Grand potential of free fermions on the bilayer triangular lattice at T = 1/2

The infinite bilayer triangular lattice has sites A and B in each cell (r₁,r₂). The bonds are A–A(1,0), A–A(0,1), A–A(1,−1), A–B, B–B(1,0), B–B(0,1), B–B(1,−1) and their translates, where a bare letter means cell 0. Spinless fermions hop with the one-particle matrix h, whose elements are −1 on every bond, with site energies 2 measured from the chemical potential. With Boltzmann's constant 1, bound W = 1 − T ln 2 − Ω, where Ω is the grand potential per site.

Bounds are rounded outwards (lower ones down, upper ones up), and the gaps between them come from the printed numbers.

Over h's eigenvalues ε, Ω = ⟨ε⟩/2 − T⟨ln 2cosh(ε/2T)⟩. So W is the mean of g(x) = (1/2) ln cosh(√x) over the spectrum of x = h². As a sum of T ln(1 + x/ν²) over Matsubara frequencies ν, g has derivatives of alternating sign. The largest absolute row sum of h is 9, so x ≤ 81.

Summing the squares in a row of hᵏ gives the diagonal of h²ᵏ.
h²: 2² + 7×1² = 11; h⁴: 11² + 4² + 18×2² + 6×1² = 215; h⁶: 38² + 31² + 6×18² + 18×6² + 18×3² + 6×1² = 5165; h⁸: 215² + 136² + 6×64² + 6×60² + 6×56² + 6×24² + 6×16² + 12×12² + 12×8² + 6×6² + 24×4² + 6×1² = 137807.

For k = 0, 1, …, the moments mₖ = ⟨xᵏ⟩ begin 1, 11, 215, 5165, 137807, 3908501, 115362857, 3503497379. The means of (81 − x)xᵏ begin 70, 676, 12250, 280558, 7253866, 201225724.

A Gauss, Radau or Lobatto rule replaces the spectrum by a few weighted nodes with the same moments up to order K, fixing none, one or both ends of x's range as nodes. The others are the roots of a polynomial that is orthogonal under the weight which vanishes at those ends. The rule integrates a Hermite interpolant of g, whose remainder has one sign, so rules with a node at 0 give lower bounds and the others upper bounds.
K = 1: Lobatto gives (70/81) g(0) + (11/81) g(81), so W ≥ 0.564.
   Gauss gives g(11), so W ≤ 1.313.
K = 2: Radau gives (94/215) g(0) + (121/215) g(215/11), so W ≥ 1.049.
   Radau gives 0.9812 g(338/35) + (47/2497) g(81) ≈ 1.1855 + 0.0782, so W ≤ 1.264.
K = 3: Lobatto gives 0.4037 g(0) + 0.59327 g(6125/338) + 0.003076 g(81) ≈ 0 + 1.05720 + 0.01278, so W ≥ 1.069.
   Gauss, from the roots of 47x² − 1400x + 5295, gives 0.6863 g(4.446) + 0.3137 g(25.34) ≈ 0.491 + 0.681, so W ≤ 1.172.
K = 4: Radau, from the roots of 1765x² − 67567x + 491880, gives 0.260466 g(0) + 0.538246 g(9.7768) + 0.201288 g(28.505) ≈ 0 + 0.655 + 0.468, so W ≥ 1.123.
   Radau, from the roots of 33377x² − 946505x + 3299559, gives 0.6585 g(4.070) + 0.3411 g(24.29) + 0.0004399 g(81) ≈ 0.442 + 0.722 + 0.002, so W ≤ 1.166.
K = 5: Lobatto, from the roots of x² − 37.045x + 256.27, gives 0.2479 g(0) + 0.5334 g(9.205) + 0.2186 g(27.84) + 6.267×10⁻⁵ g(81) ≈ 0 + 0.625 + 0.501 + 0.0003, so W ≥ 1.126.
   Gauss, from the roots of 21353x³ − 1006579x² + 11585096x − 21309816, gives 0.4712 g(2.263) + 0.38663 g(14.533) + 0.14220 g(30.344) ≈ 0.2025 + 0.6031 + 0.3424, so W ≤ 1.148.

Gaps are relative to the last row's midpoint, W ≈ 1.14, and some odd K are skipped.
K | W ≥ | W ≤ | gap/W
6 | 1.135 | 1.147 | 1.1%
7 | 1.1357 | 1.1417 | 0.53%
8 | 1.1383 | 1.1414 | 0.27%
10 | 1.13913 | 1.14003 | 0.079%
12 | 1.13938 | 1.13966 | 0.025%
14 | 1.139453 | 1.139537 | 0.0074%
16 | 1.139476 | 1.139503 | 0.0024%
18 | 1.1394835 | 1.1394918 | 0.00073%
20 | 1.1394857 | 1.1394884 | 0.00024%
These rules and 20 exact moments took 0.2 s. The high-temperature series begins 11/4 − 215/24 + 1033/18 − 2342719/5040 ≈ −413.6, with growing terms. At K = 8, knowing only x ≤ 162 gives W ≤ 1.1416, and having no ceiling W ≤ 1.1417, which multiply the gap by 1.1 and 1.1.

Now reverse the hopping's sign on the A–A(1,0) bonds.
At A, h²: 2² + 7×1² = 11; h⁴: 11² + 6×6² + 4² + 10×2² + 6×1² = 399; h⁶: 62² + 4×42² + 2×40² + 27² + 6×18² + 10×12² + 4×6² + 16×3² + 8×1² = 18509.
At B, h²: 2² + 7×1² = 11; h⁴: 11² + 4² + 16×2² + 6×1² = 207; h⁶: 38² + 27² + 4×18² + 2×16² + 4×12² + 10×6² + 16×3² + 8×1² = 5069.
The moments become 1, 11, 303, 11789, 554655, 29000101, …, first differing at m₂. With the same K for both models, it takes K = 4 to prove that this raises Ω, by W ≤ 1.099 against the old bound, W ≥ 1.123.